How strongly is ¹⁹⁷Au–²⁰Ne bound?

Let ρ = r/(3.8 Å) > 0 be the scaled separation in ¹⁹⁷Au–²⁰Ne, and u = 1/ρ. At rotational quantum number J, in cm⁻¹,

H = −B d²/dρ² + BJ(J + 1)u² + V, B = 0.06432, V = −46.1u⁶ − 131.4u⁸ + 142.8u¹⁰.

B belongs to the reduced mass 18.15 daltons. V was fitted to counterpoise-corrected CCSD(T) energies in a diffuse triple-zeta basis from 3.5 to 7.9 Å (rms error 2% of the depth), so its coefficients are not the true long-range constants. The rounded numbers define H, whose continuum starts at 0.

Bound the lowest energy E at J = 0, and find the highest J at which H has a negative eigenvalue. All claims are about this model, not about experiment.

Bounds, including the tabulated min U and any figure marked "at least" or "at most", are rounded outwards (lower ones down, upper ones up). The percentages below come from the printed numbers.

V is lowest at u = 0.9705 (r = 3.916 Å), so E ≥ −36.081. The harmonic quantum there is 17.67. For any W(u), H = B(−d/dρ + W)(d/dρ + W) + U at J = 0, with U = V − 0.06432(W² + u² dW/du), so E ≥ min U. The wall 142.8u¹⁰ keeps U bounded below only if W has degree at most 5, with a top coefficient of at most 47.2 in size. With a constant and one power, the bounds and their slack (the distance to the best upper bound below, −27.84652) are:

W | min U | slack/zero-point energy (8.23)
23 − 24u | −34.7 | 83%
22.7 − 25u² | −33.2 | 65%
22 − 26u³ | −31.9 | 49%
21.7 − 27u⁴ | −30.5 | 32%
21.2 − 28u⁵ | −29.1 | 15%

The best of these has U ≈ −28.908 + 76.361u⁵ − 37.095u⁶ − 131.400u⁸ + 92.373u¹⁰, with minima −28.91 at u = 0 and −29.10 at u = 0.97. Each row below adds the power for which the search found the highest bound (the time is for its last solution alone):

added | W | min U | slack | time
u³ | 18.4447 + 18.7498u³ − 45.1283u⁵ | −27.8539 | 0.090% | 300 ms
u² | 19.919 − 8.0975u² + 27.2502u³ − 47.0084u⁵ | −27.8506 | 0.050% | 400 ms
u⁴ | 20.80807 − 14.0658u² + 35.86252u³ − 3.7335u⁴ − 46.80895u⁵ | −27.8491 | 0.031% | 100 ms
u | −8.91015 + 167.21723u − 382.325576u² + 433.869895u³ − 215.19517u⁴ − 2.59535u⁵ | −27.84667 | 0.0018% | 200 ms

From above, ρ^140 exp(−131.4ρ) has ⟨uⁿ⟩ = 262.8ⁿ(280 − n)!/280!. Its kinetic energy is 3.980 and ⟨V⟩ = −33.260 − 87.530 + 89.125, so E ≤ −27.68. With the same exponential, Ritz's method gives −27.8407 with ρ^139 to ρ^142, −27.84649 with ρ^137 to ρ^146 and −27.84652 with ρ^130 to ρ^159. The dissociation energy of ¹⁹⁷Au–²⁰Ne thus lies in [27.84652, 27.84667] cm⁻¹, at least 77.1% of the well's depth. The harmonic level, min V plus half the quantum or −27.246, is too high by at least 0.60.

Rotation unbinds the pair once 0.06432J(J + 1) + U/u² ≥ 0 everywhere. With W = 0, V/u² ≥ −39.617, which rules out J ≥ 25. With W = 22.3u − 32.4u⁵,

U/u² ≈ −33.4200 + 57.2648u⁴ − 131.4000u⁶ + 75.2794u⁸ ≥ −33.4771,

and 0.06432·23·24 = 35.50464 rules out J ≥ 23. At J = 22, 60 powers of ρ give an energy of at most −0.132. So the last bound rotational level of ¹⁹⁷Au–²⁰Ne has J = 22.

Gaps and ratios use the printed bounds unless stated. Intermediate decimals and uncertified values are each rounded from full precision, but the harmonic level uses the printed min V and quantum. The final lower bound is that of the W with 6 adjustable terms.